The ground-state spin of Mn₆Cr as a centred wheel with 6 spokes

Sites 1…6 are Mn²⁺ (s = 5/2); site 7 is Cr³⁺ (s = 3/2). H = Σ J Sᵢ·Sⱼ over 12 bonds (model values, cm⁻¹):
J = 20 on 1–2, 1–6, 2–3, 3–4, 4–5, 5–6
J = 4 on 1–7, 2–7, 3–7, 4–7, 5–7, 6–7
Without diagonalizing, which total spin from 1/2 to 33/2 has the least energy E(S)? M is the total Sᶻ.

Bounds are rounded outwards (lower ones down, upper ones up). Differences and the percentage come from the printed bounds.

Lieb–Mattis fails on the loop 1–2–7–1, with its 3 antiferromagnetic bonds. A best collinear state turns 2, 4, 6 down and frustrates 1–7, 3–7, 5–7, for an energy −840 + 2×45 = −750 and |M| = 3/2.

S(A) sums the spins on the sites A, and a ⊗ b → c gives the sizes of two spins and of their sum. In a coupled state Sᵢ acts as gᵢS(A) (projection theorem), with g = 1 at first. Joining A to B adds the energy K times the product S(A)·S(B), where K = Σ J gᵢgⱼ over the bonds between them:
  Align S(2,6) to 5: g = 1/2.
  Align S(3,5) to 5: g = 1/2.
  S₁ with S(2,6), 5/2 ⊗ 5 → 5/2: product (8.75 − 8.75 − 30)/2 = −15, K = 2×20×(1/2) = 20, energy −300; g scales by (8.75 − 15)/8.75 = −5/7 and 12/7.
  S(1,2,6) with S₄, 5/2 ⊗ 5/2 → 5: product (30 − 8.75 − 8.75)/2 = 6.25, K = 0, energy 0; g scales by 1/2 and 1/2.
  S(1,2,4,6) with S(3,5), 5 ⊗ 5 → 0: product (0 − 30 − 30)/2 = −30, K = 2×20×(3/7)×(1/2) + 2×20×(1/2)×(1/2) = 130/7, energy −3900/7.
So min E ≤ −300 − 3900/7 = −6000/7, with S = 3/2 carried by S₇. A matrix-product state certifies E(3/2) ≤ −878.69. Any sector with a lower bound above that is out.

Split H − 86M into solvable pieces, whose minima add up to a lower bound. M′ is a piece's own M:
  18 S₁·S₂ − 36M′ is least at 5/2 ⊗ 5/2 → 1: 18×(−7.75) − 36×1 = −175.5; likewise S₁·S₆, S₂·S₃, S₃·S₄, S₄·S₅ and S₅·S₆
  S(1,2,7)² − 7M′ is least at spin 5/2: 8.75 − 7×(5/2) = −8.75; likewise S(1,6,7)², S(2,3,7)², S(3,4,7)², S(4,5,7)² and S(5,6,7)²
Bonds in several pieces get their full J: 18 + 2 = 20 on 1–2; 2×2 = 4 on 1–7 (and bonds equivalent by symmetry). The pieces' fields total 2×36 + 2×7 = 86 on 1…6; 6×7 = 42 on 7. The field missing on single spins costs at most 44×(3/2) = 66. Subtract the squares' s(s+1) terms, 127.5. The sum is −6×175.5 − 6×8.75 − 66 − 127.5 = −1299, so at M = S, E(S) ≥ −1299 + 86S. That reaches −878.69 at S ≈ 4.89, and excludes S ≥ 11/2.

A moment bound minimizes ⟨H⟩ requiring only ⟨O†O⟩ ≥ 0 for spin polynomials O of a given degree (at degree 3, scalars and vectors on connected sites), and that S² acts as S(S+1) in the moments used. Optimality adds two facts about a sector's lowest state: ⟨[H, Sᵢ·Sⱼ×Sₖ]⟩ = 0, and ⟨[O, [H, O]]⟩ ≥ 0 for O = Σ c Sᵢ·Sⱼ. Certified bounds on E(S) (costs are for S = 3/2), with a dash where one wasn't run:
S | multiplets | degree 1 (4 moments, <0.1 s) ≥ | degree 2 (34, <0.1 s) ≥ | + optimality (34, 0.1 s) ≥ | + degree 3 (155, 0.7 s) ≥ | trial ≤
1/2 | 790 | −1050.66 | −876.77 | −876.21 | −876.10 | −874.86
3/2 | 1476 | −1050.01 | −880.28 | −879.80 | −878.74 | −878.69
5/2 | 1974 | −1035.14 | −860.77 | −860.21 | −859.00 | −858.86
7/2 | 2240 | −1006.73 | −827.63 | – | – | –
9/2 | 2270 | −964.92 | −780.87 | – | – | –
At S = 1/2 the degree 3 minimization didn't converge, so that bound holds but may be needlessly low.
The spins not listed are already excluded.

Degree 1 removes none; degree 2 removes S = 1/2, 5/2, 7/2 and 9/2. E(3/2) is enclosed to 0.05 cm⁻¹ (0.0057% of 878.69). So the ground state has S = 3/2, as the collinear state suggests. The lowest level of another spin lies between −876.1 + 878.69 = 2.59 and −874.86 + 878.74 = 3.88 cm⁻¹ higher.

Uncertified mean ⟨Sᶻᵢ⟩ at M = S = 3/2 in the last relaxation (trial state in brackets): 0.00 (0.00) on {1…6}, 1.50 (1.50) on {7}.